Band bottom of a simple cubic array of antidots with space group P2₁3

A particle in the infinite continuum has H = −∇²/(4π²) + V. The cell is spanned by perpendicular vectors of length 1. With centres in fractional coordinates, V = 3 in balls of radius 0.1 centred at (0, 0, 0), (0, 1/2, 1/2), (1/2, 0, 1/2) and (1/2, 1/2, 0); V = 3 in balls of radius 0.2 centred at (0.1, 0.6, 0.9), (0.4, 0.4, 0.4), (0.6, 0.9, 0.1) and (0.9, 0.1, 0.6); and V = 0 elsewhere. Bound its least energy E₀.

Bounds are rounded outwards (lower ones down, upper ones up), and each term in a sum's upper bound is rounded up. Percentage widths come from the printed numbers.

The balls fill f = 4×(4π/3)×0.1³ ≈ 0.016755 and 4×(4π/3)×0.2³ ≈ 0.13404 of the cell. So ⟨V⟩ ≈ 0.45239, its variance is σ² ≈ 1.153, and 0 ≤ E₀ ≤ 0.453. Wave vectors are listed in the reciprocal basis, so exp(2πi G·r) is periodic for integers G = (h, j, l), and |G|² = h² + j² + l². The ground state is periodic, and every wave but the constant has kinetic energy t = |G|² ≥ 1. Temple's bound is ⟨V⟩ − σ²/(1 − ⟨V⟩) ≥ −1.66, no better than min V. Capping all those t at 1 lowers H to 1 + V minus the projector on the constant. So E is a lower bound if 1 + V − E is positive, with harmonic mean at least 1. At E = 0.116 that mean is 1/(0.016755/3.884 + 0.13404/3.884 + 0.849205/0.884) ≈ 1.0005.

The Fourier coefficients are V(G) = Σ V f F S, where F = 3(sin x − x cos x)/x³ at x = 2π|G| × radius, and S is the mean of exp(−2πi G·r) over the centres. Let w sum |V(G)|² over a set of equivalent G, so that by Parseval the w total σ². Among the first shells, it vanishes for (1, 0, 0). Off the constant, H ≥ t, so by the Schur complement any E below 1 with Σ w/(t − E) ≤ ⟨V⟩ − E is a lower bound. Try E = 0.164, with F and w calculated from unrounded values:

G | count | t | x | F | S | w | w/(t − 0.164) ≤
(1, 1, 0) | 12 | 2 | 0.89, 1.78 | 0.923, 0.718 | 0, 0.476i | 0.2261 | 0.1232
(1, 1, 1) | 8 | 3 | 1.09, 2.18 | 0.886, 0.600 | 1, −0.530 + 0.203i | 0.07449 | 0.0263
(2, 0, 0) | 6 | 4 | 1.26, 2.51 | 0.851, 0.495 | 1, 0.309 | 0.06529 | 0.0171
(2, 1, 0) | 12 | 5 | 1.40, 2.81 | 0.816, 0.403 | 0, 0.559 | 0.09862 | 0.0204
(2, 0, 1) | 12 | 5 | 1.40, 2.81 | 0.816, 0.403 | 0, −0.769i | 0.1868 | 0.0387
(2, 1, 1) | 24 | 6 | 1.54, 3.08 | 0.782, 0.323 | 0, −0.452 + 0.147i | 0.09128 | 0.0157
(2, 2, 0) | 12 | 8 | 1.78, 3.55 | 0.718, 0.191 | 1, 0.095 | 0.0226 | 0.0029

The remaining 0.3878, or 34% of σ², has t ≥ 9 and adds at most 0.0439. The total, 0.2882, is under ⟨V⟩ − E ≥ 0.2883, so E₀ ≥ 0.164, which beats 0.116.

Now keep all waves below t = Λ, and write [g] for a function's matrix in them. Schur's bound subtracts ([V²] − [V]²)/(Λ − E) from [V]. Capping the kinetic energy at Λ replaces [V] by [1/(Λ + V − E)]⁻¹ − Λ + E, since a positive g is at least [1/g]⁻¹. Either way, E is a lower bound if t plus that matrix has no eigenvalue below E.

waves | Λ | Ritz (upper) | Schur | capped | width/(⟨V⟩ − E₀) | time
1 | 1 | 0.46 | −0.39 | 0.11 | 219% | 6 ms
19 | 3 | 0.36 | 0.11 | 0.22 | 88% | 10 ms
57 | 6 | 0.308 | 0.251 | 0.265 | 27% | 23 ms
147 | 11 | 0.301 | 0.275 | 0.279 | 14% | 95 ms
389 | 21 | 0.2947 | 0.2868 | 0.2873 | 4.6% | 0.9 s
1021 | 40 | 0.2929 | 0.2899 | 0.2900 | 1.8% | 11 s

So 0.2900 ≤ E₀ ≤ 0.2929. The table's percentages take ⟨V⟩ − E₀ as 0.15949. From 147 waves on, the width falls about as Λ^−1.6. The Ritz state has kinetic energy 0.10, and 1.2% and 5.1% of its weight in the two sets of balls, which fill 1.7% and 13%.

Second-order perturbation theory has Σw/t ≈ 0.1131 + 0.0248 + 0.0163 + 0.0197 + 0.0374 + 0.0152 + 0.0028, plus at most 0.0431. Its energy, in [0.179, 0.224], is provably too low.

At other strengths:

V scaled by | ⟨V⟩ | capped, one wave | E₀ from 389 waves
−1 | −0.452 | −2.206 | [−0.858, −0.835]
0.25 | 0.113 | 0.067 | [0.0991, 0.0999]
1 | 0.452 | 0.116 | [0.2873, 0.2947]
4 | 1.810 | 0.140 | [0.547, 0.590]